Ground-state bootstrap of a ring of double wells with one diagonal

On the whole of ℝ⁴, with ħ = 1, H = ½(p_x² + p_y² + p_z² + p_w²) + V and
  V = −2(x² + y² + z² + w²) + (x⁴ + y⁴ + z⁴ + w⁴) + 0.5[(x − w)⁴ + (x − z)⁴ + (z − w)⁴] + 0.5(x²y² + y²z²) + 0.1(x + y + z + w).
Bound the ground energy E₀ on both sides.

Bounds, including derived ones, are rounded outwards (lower ones down, upper ones up). Widths and growth factors come from the printed numbers.

Expanded, V = 2x⁴ − 2x³z − 2x³w + 0.5x²y² + 3x²z² + 3x²w² − 2xz³ − 2xw³ + y⁴ + 0.5y²z² + 2z⁴ − 2z³w + 3z²w² − 2zw³ + 2w⁴ − 2x² − 2y² − 2z² − 2w² + 0.1x + 0.1y + 0.1z + 0.1w. The ground state is invariant under (x, z) → (z, x). The partial derivatives of V are
  V_x = 8x³ − 6x²z − 6x²w + xy² + 6xz² + 6xw² − 2z³ − 2w³ − 4x + 0.1
  V_y = x²y + 4y³ + yz² − 4y + 0.1
  V_z = −2x³ + 6x²z − 6xz² + y²z + 8z³ − 6z²w + 6zw² − 2w³ − 4z + 0.1
  V_w = −2x³ + 6x²w − 6xw² − 2z³ + 6z²w − 6zw² + 8w³ − 4w + 0.1
Stationarity, ⟨[H, O]⟩ = 0, gives
  O = xp_x: ⟨p_x²⟩ = 8⟨x⁴⟩ − 6⟨x³z⟩ − 6⟨x³w⟩ + ⟨x²y²⟩ + 6⟨x²z²⟩ + 6⟨x²w²⟩ − 2⟨xz³⟩ − 2⟨xw³⟩ − 4⟨x²⟩ + 0.1⟨x⟩
  O = yp_y: ⟨p_y²⟩ = ⟨x²y²⟩ + 4⟨y⁴⟩ + ⟨y²z²⟩ − 4⟨y²⟩ + 0.1⟨y⟩
  O = wp_w: ⟨p_w²⟩ = −2⟨x³w⟩ + 6⟨x²w²⟩ − 6⟨xw³⟩ − 2⟨z³w⟩ + 6⟨z²w²⟩ − 6⟨zw³⟩ + 8⟨w⁴⟩ − 4⟨w²⟩ + 0.1⟨w⟩
  O = p_x: 8⟨x³⟩ − 6⟨x²z⟩ − 6⟨x²w⟩ + ⟨xy²⟩ + 6⟨xz²⟩ + 6⟨xw²⟩ − 2⟨z³⟩ − 2⟨w³⟩ − 4⟨x⟩ + 0.1 = 0
  O = p_y: ⟨x²y⟩ + 4⟨y³⟩ + ⟨yz²⟩ − 4⟨y⟩ + 0.1 = 0
  O = xp_y − yp_x: −7⟨x³y⟩ + 6⟨x²yz⟩ + 6⟨x²yw⟩ + 3⟨xy³⟩ − 5⟨xyz²⟩ − 6⟨xyw²⟩ + 2⟨yz³⟩ + 2⟨yw³⟩ + 0.1⟨x⟩ − 0.1⟨y⟩ = 0
So E₀ = ⟨ε⟩, with ε = 6x⁴ − 6x³z − 6x³w + 1.5x²y² + 9x²z² + 9x²w² − 6xz³ − 6xw³ + 3y⁴ + 1.5y²z² + 6z⁴ − 6z³w + 9z²w² − 6zw³ + 6w⁴ − 4x² − 4y² − 4z² − 4w² + 0.15x + 0.15y + 0.15z + 0.15w.

Every state has ⟨O†O⟩ ≥ 0, and the ground state also has ⟨O†[H, O]⟩ ≥ 0, as O cannot lower its energy. For O = ∂_x + W, with a polynomial W, these are ⟨P⟩ ≥ 0 and ⟨N⟩ ≥ 0, where
  P = xV_x + W² − W_x, N = ½V_xx − 2WV_x + 0.5|∇W|², and likewise in the other variables.

From below:
  O = ∂_x + 0.3 + 1.7x − 0.6z − 0.7w − 0.2x² + 0.1xz + 0.1xw − 0.2z² + 0.1zw − 0.2w²: P₁ = 8.04x⁴ − 6.04x³z − 6.04x³w + x²y² + 6.09x²z² − 0.02x²zw + 6.09x²w² − 2.04xz³ − 0.02xz²w − 0.02xzw² − 2.04xw³ + 0.04z⁴ − 0.04z³w + 0.09z²w² − 0.04zw³ + 0.04w⁴ − 0.68x³ + 0.58x²z + 0.62x²w − 0.8xz² + 0.08xzw − 0.82xw² + 0.24z³ + 0.16z²w + 0.1zw² + 0.28w³ − 1.23x² − 1.98xz − 2.32xw + 0.24z² + 0.9zw + 0.37w² + 1.52x − 0.46z − 0.52w − 1.61
  O = ∂_y + 0.1 + 0.6y − 0.1y²: P₂ = x²y² + 4.01y⁴ + y²z² − 0.12y³ − 3.66y² + 0.42y − 0.59
  O = ∂_z + 0.3 − 0.6x + 1.7z − 0.7w − 0.2x² + 0.1xz + 0.1xw − 0.2z² + 0.1zw − 0.2w²: P₃ = 0.04x⁴ − 2.04x³z − 0.04x³w + 6.09x²z² − 0.02x²zw + 0.09x²w² − 6.04xz³ − 0.02xz²w − 0.02xzw² − 0.04xw³ + y²z² + 8.04z⁴ − 6.04z³w + 6.09z²w² − 2.04zw³ + 0.04w⁴ + 0.24x³ − 0.8x²z + 0.16x²w + 0.58xz² + 0.08xzw + 0.1xw² − 0.68z³ + 0.62z²w − 0.82zw² + 0.28w³ + 0.24x² − 1.98xz + 0.9xw − 1.23z² − 2.32zw + 0.37w² − 0.46x + 1.52z − 0.52w − 1.61
  O = ∂_w + 0.3 − 0.7x − 0.7z + 1.6w − 0.2x² + 0.1xz + 0.1xw − 0.2z² + 0.1zw − 0.2w²: P₄ = 0.04x⁴ − 0.04x³z − 2.04x³w + 0.09x²z² − 0.02x²zw + 6.09x²w² − 0.04xz³ − 0.02xz²w − 0.02xzw² − 6.04xw³ + 0.04z⁴ − 2.04z³w + 6.09z²w² − 6.04zw³ + 8.04w⁴ + 0.28x³ + 0.14x²z − 0.78x²w + 0.14xz² + 0.04xzw + 0.6xw² + 0.28z³ − 0.78z²w + 0.6zw² − 0.64w³ + 0.37x² + 1.04xz − 2.18xw + 0.37z² − 2.18zw − 1.56w² − 0.52x − 0.52z + 1.46w − 1.51
  ε − 0.5P₁ − 0.5P₂ − 0.5P₃ − 0.5P₄ = 1.94x⁴ − 1.94x³z − 1.94x³w + 0.5x²y² + 2.865x²z² + 0.03x²zw + 2.865x²w² − 1.94xz³ + 0.03xz²w + 0.03xzw² − 1.94xw³ + 0.995y⁴ + 0.5y²z² + 1.94z⁴ − 1.94z³w + 2.865z²w² − 1.94zw³ + 1.94w⁴ + 0.08x³ + 0.04x²z + 0.04xz² − 0.1xzw + 0.06xw² + 0.06y³ + 0.08z³ + 0.06zw² + 0.04w³ − 3.69x² + 1.46xz + 1.8xw − 2.17y² − 3.69z² + 1.8zw − 3.59w² − 0.12x − 0.06y − 0.12z − 0.06w + 2.66
This is −0.86 plus a sum of squares, whose exact Gram matrix has size 12.
Hence E₀ ≥ −0.86.

From above:
  O = ∂_x + 3x − 0.2z − 0.3w: N₅ = −48x⁴ + 39.2x³z + 40.8x³w − 6x²y² − 38.4x²z² − 6x²zw − 39.6x²w² + 0.4xy²z + 0.6xy²w + 14.4xz³ + 3.6xz²w + 2.4xzw² + 15.6xw³ − 0.8z⁴ − 1.2z³w − 0.8zw³ − 1.2w⁴ + 36x² − 7.6xz − 8.4xw + 0.5y² + 3z² + 3w² − 0.6x + 0.04z + 0.06w + 2.565
  O = ∂_y + 2.5y: N₆ = −5x²y² − 20y⁴ − 5y²z² + 0.5x² + 26y² + 0.5z² − 0.5y + 1.125
  O = ∂_z − 0.2x + 3z − 0.3w: N₇ = −0.8x⁴ + 14.4x³z − 1.2x³w − 38.4x²z² + 3.6x²zw + 0.4xy²z + 39.2xz³ − 6xz²w + 2.4xzw² − 0.8xw³ − 6y²z² + 0.6y²zw − 48z⁴ + 40.8z³w − 39.6z²w² + 15.6zw³ − 1.2w⁴ + 3x² − 7.6xz + 0.5y² + 36z² − 8.4zw + 3w² + 0.04x − 0.6z + 0.06w + 2.565
  O = ∂_w − 0.3x − 0.3z + 3w: N₈ = −1.2x⁴ − 1.2x³z + 15.6x³w + 3.6x²zw − 39.6x²w² − 1.2xz³ + 3.6xz²w − 7.2xzw² + 40.8xw³ − 1.2z⁴ + 15.6z³w − 39.6z²w² + 40.8zw³ − 48w⁴ + 3x² − 8.4xw + 3z² − 8.4zw + 36w² + 0.06x + 0.06z − 0.6w + 2.59
  −ε − 0.155N₅ − 0.151N₆ − 0.155N₇ − 0.15N₈ − 0.011V_x − 0.004V_y − 0.011V_z = 1.744x⁴ − 2.128x³z − 2.478x³w + 0.185x²y² + 2.904x²z² − 0.168x²zw + 3.078x²w² − 0.124xy²z − 0.093xy²w − 2.128xz³ − 0.168xz²w + 0.336xzw² − 2.414xw³ + 0.02y⁴ + 0.185y²z² − 0.093y²zw + 1.744z⁴ − 2.478z³w + 3.078z²w² − 2.414zw³ + 1.572w⁴ − 0.066x³ − 0.004x²y + 0.066x²w − 0.011xy² − 0.066xw² − 0.016y³ − 0.011y²z − 0.004yz² − 0.066z³ + 0.066z²w − 0.066zw² + 0.044w³ − 2.5705x² + 2.356xz + 2.562xw − 0.081y² − 2.5705z² + 2.562zw − 2.33w² − 0.0282x − 0.0585y − 0.0282z − 0.0786w − 1.356125
This is −2.8 plus a sum of squares, whose exact Gram matrix has size 12.
Hence E₀ ≤ 2.8.

Give weight 1 to x, y, z and w and weight 2 to each momentum. Both conditions, for all O up to a total weight, and stationarity, for products of two such O, form a semidefinite program in the moments. Its least and greatest ⟨H⟩ bound E₀, and its duals are checked exactly. The width between the bounds is relative to the zero-point energy, E₀ − min V ≈ 4.57.

constraints | free moments | lower | upper | width | seconds
⟨V⟩ with position moments only | 45 | −3.6490 | none | — | 0.03
weight 2, without ⟨O†[H, O]⟩ ≥ 0 | 39 | −0.73 | none | — | 0.06
weight 2 (19 operators) | 63 | −0.73 | 2.37 | 0.68 | 0.1
weight 3 (55 operators) | 235 | 0.848 | 1.53 | 0.15 | 6

Trial states give E₀ ≤ 1.14 (Hartree product) and E₀ ≤ 0.922 (20 oscillator states a variable).

With constraints left out at weight 3, each bound's distance from the opposite end of the best interval, [0.848, 0.922], grows by the factor in brackets:

restriction | lower | upper
momenta appear in no product | 0.76 (×2.2) | 2.21 (×2.0)
no O above weight 2 mixes variables | 0.50 (×5.7) | 1.70 (×1.2)
⟨O†O⟩ only without momenta | −2.27 (×43) | 2.20 (×2.0)
⟨O†O⟩ only to weight 2 | −0.73 (×22) | 2.36 (×2.2)
no O of weight 3 acts on w | 0.37 (×7.5) | 1.77 (×1.4)

The same constraints bound other means. The further columns are uncertified.

mean of | certified at weight 3 | a loose optimum at weight 2, without ⟨O†[H, O]⟩ ≥ 0 | Hartree product state
x | [−0.6, 0.5] | −0.021 | −0.64
y | [−0.41, 0.27] | −0.015 | −0.081
w | [−0.7, 0.5] | −0.020 | −0.67
x² | [0.34, 0.64] | 0.65 | 0.60
y² | [0.38, 0.64] | 0.78 | 0.45
w² | [0.36, 0.68] | 0.76 | 0.64
xy | [−0.19, 0.19] | −0.00077 | 0.052
zw | [0.16, 0.50] | 0.49 | 0.43
yw | [−0.21, 0.21] | −0.00083 | 0.054

The covariance of x and y is in [−0.44, 0.40], which leaves its sign open.